Entropy of a four-state model with exclusions up to second neighbours on the square lattice

Each site of the infinite square lattice is in one of the states a, b, c, d. Horizontal, vertical and diagonal neighbours may not form the pairs bc, bd, cc or dd, in either order. All allowed configurations have weight 1. Bound κ = lim Z^(1/N), where Z sums these weights on a rectangle of N sites with free boundaries. The entropy per site is ln κ.

Bounds are rounded outwards (lower ones down, upper ones up), and the gaps between them come from the printed numbers.

Let λₙ and μₙ be the growth factors of Z per row on an open strip and on a cylinder, with rows of n sites. Building Z column by column instead uses a matrix S that is symmetric, because the weights are mirror symmetric. Rayleigh's principle for S, with half of a strip as trial vector, gives κ^(n−m) ≥ λₙ/λₘ for odd m < n, and tr Sⁿ gives κⁿ ≤ μₙ for even n (Calkin–Wilf).

Each growth factor is the top eigenvalue of a transfer matrix T. Rows equivalent under spatial symmetry or exchanging c with d form one class, as do those joined by a slash, which continue alike. Entry (i, j) sums the weights of all rows of class j that can follow one of class i. Rows that are forbidden, or that nothing can follow, are left out.

Strip of 1, on a, b, c: T = [1 1 2; 1 1 0; 1 0 1] has the characteristic factor x² − 2x − 2, so λ₁ = 1 + √3 ≈ 2.7321.
Strip of 2, on aa, ab/bb, ac, cd: T = [1 3 4 2; 1 3 0 0; 1 0 2 0; 1 0 0 0] has the characteristic factor x⁴ − 6x³ + 2x² + 22x − 12, so λ₂ ≈ 4.6895. Closing it changes nothing, so μ₂ = λ₂.
Strip of 3, on aaa, aab, aac, aba/abb/bab/bbb, aca/cac, acd, bac, cad, cdc: T = [1 2 4 5 4 4 4 2 2; 1 2 2 5 0 0 2 0 0; 1 1 3 0 2 1 1 1 0; 1 2 0 5 0 0 0 0 0; 1 0 2 0 2 0 0 0 0; 1 0 1 0 0 0 0 0 0; 1 1 1 0 0 0 1 0 0; 1 0 2 0 0 0 0 1 0; 1 0 0 0 0 0 0 0 0] maps (47, 30, 19, 23, 11, 7, 11, 10, 5) to (444, 282, 184, 222, 107, 66, 107, 95, 47), so 282/30 ≤ λ₃ ≤ 107/11. Numerically, λ₃ ≈ 9.5617.
Cylinder of 3, on aaa, aab/abb/bbb, aac, acd: T = [1 7 6 6; 1 7 0 0; 1 0 3 0; 1 0 0 0] maps (58, 45, 11, 7) to (481, 373, 91, 58), so 91/11 ≤ μ₃ ≤ 481/58. Numerically, μ₃ ≈ 8.2890.
Strip of 4, on aaaa, aaab, aaac, aaba/aabb, aaca, aacd, abab/abba/abbb/baab/babb/bbbb, abac/bbac, acab, acac/caac, acad, acda, acdc/cadc, baac, bacd, caad, cacd, cdcd: T = [1 2 4 4 4 4 9 8 4 6 4 2 8 4 4 2 4 2; 1 2 2 4 2 2 9 4 2 0 0 0 0 2 2 0 0 0; 1 1 3 2 3 2 0 2 1 3 2 1 2 1 0 1 1 0; 1 2 2 4 0 0 9 4 0 0 0 0 0 2 0 0 0 0; 1 1 3 0 2 1 0 0 1 3 1 0 0 1 0 1 1 0; 1 1 2 0 1 1 0 0 0 0 0 0 0 0 0 0 0 0; 1 2 0 4 0 0 9 0 0 0 0 0 0 0 0 0 0 0; 1 1 1 2 0 0 0 2 0 0 0 0 0 1 0 0 0 0; 1 1 1 0 1 0 0 0 1 0 0 0 0 1 0 0 0 0; 1 0 2 0 2 0 0 0 0 3 0 0 0 0 0 0 0 0; 1 0 2 0 1 0 0 0 0 0 1 0 0 0 0 1 0 0; 1 0 2 0 0 0 0 0 0 0 0 0 0 0 0 1 0 0; 1 0 1 0 0 0 0 0 0 0 0 0 0 0 0 0 0 0; 1 1 1 2 1 0 0 2 1 0 0 0 0 1 0 0 0 0; 1 1 0 0 0 0 0 0 0 0 0 0 0 0 0 0 0 0; 1 0 2 0 2 0 0 0 0 0 2 1 0 0 0 1 0 0; 1 0 1 0 1 0 0 0 0 0 0 0 0 0 0 0 0 0; 1 0 0 0 0 0 0 0 0 0 0 0 0 0 0 0 0 0] maps (147, 98, 55, 88, 36, 22, 72, 31, 21, 21, 18, 15, 11, 34, 13, 22, 13, 8) to (2743, 1829, 1026, 1645, 675, 413, 1343, 572, 391, 392, 333, 279, 202, 629, 245, 402, 238, 147), so 402/22 ≤ λ₄ ≤ 245/13. Numerically, λ₄ ≈ 18.647.
Cylinder of 4, on aaaa, aaab, aaac, aabb/abab/abbb/bbbb, aacd, abac, acac, acad, acdc, cdcd: T = [1 4 8 11 8 8 4 4 8 2; 1 4 2 11 0 2 0 0 0 0; 1 1 5 0 2 1 2 1 1 0; 1 4 0 11 0 0 0 0 0 0; 1 0 2 0 1 0 0 0 0 0; 1 1 1 0 0 1 0 0 0 0; 1 0 4 0 0 0 2 0 0 0; 1 0 2 0 0 0 0 1 0 0; 1 0 1 0 0 0 0 0 0 0; 1 0 0 0 0 0 0 0 0 0] maps (233, 173, 49, 163, 21, 29, 29, 21, 17, 14) to (3874, 2874, 818, 2718, 352, 484, 487, 352, 282, 233), so 282/17 ≤ μ₄ ≤ 487/29. Numerically, μ₄ ≈ 16.657.

Each eigenvalue lies between a Rayleigh quotient and the largest ratio (Tv)ᵢ/vᵢ of a positive vector (Collatz–Wielandt), and what follows uses those enclosures unrounded, or the exact values. The table takes the best m, and gives the least gap so far in ln κ over the entropy, Δ ≈ 0.700 per site.
n | m | κ ≥ | κ ≤ | gap/Δ | time
2 | 1 | 1.7164 | 2.1656 | 33% | <0.01 s
3 | 1 | 1.8707 | – | 21% | <0.01 s
4 | 3 | 1.9502 | 2.0203 | 5.0% | <0.01 s
5 | 3 | 1.9757 | – | 3.2% | <0.01 s
6 | 5 | 2.0014 | 2.0141 | 0.90% | 0.03 s
7 | 5 | 2.0052 | – | 0.63% | 0.03 s
8 | 7 | 2.01092 | 2.01345 | 0.18% | 1 s
9 | 7 | 2.0116 | – | 0.13% | 0.8 s

Parity matters here: λ₃/λ₂ = 2.039 exceeds κ. The trial vector may also weight the states a, b, c, d along each side of the strip: (4, 4, 1, 1) lifts √(λ₃/λ₁) from 1.8707 to 2.0112, and (3, 3, 1, 1) lifts √(λ₅/λ₃) from 1.97578 to 2.01298.

Altogether 2.01298 ≤ κ ≤ 2.01345, so 0.69961 ≤ ln κ ≤ 0.69985. With activities exp(∓0.1) for state a, μ₈ gives κ ≤ 1.91312 and κ ≤ 2.12677. By convexity, with κ ≥ 2.01298, its share ρ of the sites obeys 0.508 ≤ ρ ≤ 0.550.